Moment hierarchy for the transverse-field Ising antiferromagnet on the face-centred cubic lattice, h = 2

Spins 1/2 with Pauli matrices X, Y, Z sit on the infinite face-centred cubic lattice. Its 3D cell has one site (A), and A(1,0,0) is A shifted by (1,0,0) cells. Each cell's six bonds are equivalent, with J = 1: A–A(1,0,0), A–A(0,1,0), A–A(0,0,1), A–A(1,−1,0), A–A(1,0,1), A–A(0,1,1).
H = Σ J ZᵢZⱼ − h Σ Xᵢ counts each bond once, with h = 2. Bound the ground-state energy per site, e.

Bounds and proved ranges are rounded outwards (lower ends down, upper ends up). Gaps and percentages come from the printed numbers.

Let z be the mean of ⟨ZZ⟩ over the bonds and x that of ⟨X⟩ over the sites. Then e = 6z − 2x. Squares give a first bound. Products are symmetrized, so that anticommuting strings cancel, and a string outside H is bounded by ±1.
Call A site 0 and A(1,0,0), A(−1,0,0), A(0,1,0), A(0,−1,0), A(0,0,1), A(0,0,−1), A(1,−1,0), A(−1,1,0), A(1,0,1), A(−1,0,−1), A(0,1,1), A(0,−1,−1) sites 1 to 12, with T₁ = Z₀Z₁+Z₀Z₂+Z₀Z₃+Z₀Z₄+Z₀Z₅+Z₀Z₆+Z₀Z₇+Z₀Z₈+Z₀Z₉+Z₀Z₁₀+Z₀Z₁₁+Z₀Z₁₂ and T₂ = X₀. For V = −1.97 − 0.21 T₁ + T₂,
  0 ≤ V² = 3.8809 + 0.8274 T₁ − 3.94 T₂ + 0.0441 T₁² − 0.42 T₁T₂ + T₂².
On average T₁ = 12z, T₂ = x, T₁² ≤ 96 + 48z, T₁T₂ = 0 and T₂² = 1, so 12.0456 z − 3.94 x ≥ −9.1145.
Multiplying by 0.4981 gives e ≥ −4.53994 + R, with the remainder R = 0.00009 z − 0.03749 x (rounded away from zero). Since z ≥ −1 and x ≤ 1, R ≥ −0.03758. So e ≥ −4.5776.

Any state bounds e from above. These repeat a unit along the given cell vectors, perhaps with commuting or disjoint gates on top, so that interval arithmetic can evaluate them on the infinite lattice.
optimized unit | repeated by | e ≤
two unentangled spins | (1,0,0) (1,−1,1) (0,1,1) | −2.5 + 10⁻⁶
two spins with 12 commuting gates exp(−iθSᶻSᶻ), one a bond, in local axes | (1,0,0) (1,−1,1) (0,1,1) | −2.5282
one 16-site cluster | (3,−1,1) (1,1,3) (0,2,0) | −2.5133
one 16-site cluster joined by four 4-site gates | (3,0,1) (1,−2,1) (0,2,2) | −2.5212

The matrix ⟨P†Q⟩ over any list of operators is positive semidefinite in every state. A ground state averaged over symmetries keeps its energy, so entries can be equated under translations and 48 point operations, and many vanish or coincide by spin symmetries and time reversal. Optimizing over the remaining entries, or moments, is a semidefinite program, whose dual certificate is verified in interval arithmetic. The list is centred on A, with 1 included, and reach is the sum of an operator's sites' distances from the centre, in bonds. For example, with A, A(1,0,0), A(−1,0,0), A(0,1,0) as sites 0 to 3, the matrix's real part includes
P \ Q | Z₀ | Z₁ | Z₂ | Z₃ | iY₀
Z₀ | 1 | z | z | z | x
Z₁ | z | 1 | ⟨Z₁Z₂⟩ | z | 0
Z₂ | z | ⟨Z₁Z₂⟩ | 1 | ⟨Z₂Z₃⟩ | 0
Z₃ | z | z | ⟨Z₂Z₃⟩ | 1 | 0
iY₀ | x | 0 | 0 | 0 | 1

rung | operators added (how many) | moments | e ≥ | relative gap to −2.5282 | uncertified z, x | seconds
1 | X, Y, Z to reach 1 (39); H's own bond strings to reach 1 (12) | 17 | −2.7716 | 9.6% | −0.23, 0.69 | <0.1
2 | X, Y, Z to reach 2 (165); H's own bond strings to reach 2 (36) | 79 | −2.6602 | 5.2% | −0.23, 0.64 | 0.1
3 | other Pauli strings on bonds to reach 2 (288) | 354 | −2.6145 | 3.4% | −0.22, 0.65 | 2
4 | X, Y, Z to reach 3 (441); H's own bond strings to reach 4 (216) | 798 | −2.5902 | 2.5% | −0.22, 0.64 | 12

Starting from rung 3's −2.6145, each group of operators is either dropped or extended by one shell, and the extensions' gains were used to choose rung 4:
operators | e ≥ if dropped | next reach (how many) | moments | e ≥ if extended
X, Y, Z | −2.7406 | 3 (441) | 567 | −2.5902
H's own bond strings | −2.6146 | 3 (120) | 460 | −2.6145
other Pauli strings on bonds | −2.6602 | not run | – | –
Dropping X, Y, Z costs most, 0.1261 or 146% of that rung's gap. Of the extensions that were run, that of X, Y, Z gains most, 0.0243 or 28% of that rung's gap.

Rung 4 raises the −4.5776 worked out above to −2.5902, with a separate certificate that isn't printed. So −2.5902 ≤ e ≤ −2.5282, which is 0.0282 to 0.0902 below the unentangled state's −2.5. Diagonalizing 15 sites with periods (2,1,2) (2,−2,−1) (1,1,−1) gives an uncertified −2.3376, which the upper bound rules out for the infinite lattice. Minimizing and maximizing a mean under rung 3 and e ≤ −2.5282 bounds it too.
symmetry-averaged mean | rung 4, uncertified | best trial state | proved range
z | −0.220 | −0.235 | −0.286 to −0.133
x | 0.636 | 0.558 | 0.407 to 0.863
ZZ on A–A(1,1,1) (2 steps) | 0.345 | not run | 0.077 to 0.811
ZZ on A–A(1,1,0) (2 steps) | 0.052 | not run | −0.265 to 0.277
ZZ on A–A(2,1,1) (3 steps) | −0.190 | not run | −0.286 to −0.048
ZZ on A–A(1,1,−1) (3 steps) | −0.128 | not run | −0.832 to 0.813

At other values of h, rung 3 and a state with commuting gates, its repeating unit and angles chosen afresh for each row, give these bounds, beside the rung's uncertified means:
h | e ≥ | e ≤ | relative gap | z | x | ZZ on A–A(1,1,1)
0.5 | −2.0327 | −2.0313 | 0.069% | −0.33 | 0.13 | 0.49
1 | −2.1390 | −2.1267 | 0.58% | −0.31 | 0.29 | 0.47
1.5 | −2.3311 | −2.2899 | 1.8% | −0.27 | 0.48 | 0.42
2.5 | −2.9767 | −2.8538 | 4.3% | −0.17 | 0.79 | 0.22
3 | −3.3912 | −3.2939 | 3.0% | −0.13 | 0.86 | 0.15
4 | −4.2945 | −4.2459 | 1.1% | −0.10 | 0.93 | 0.08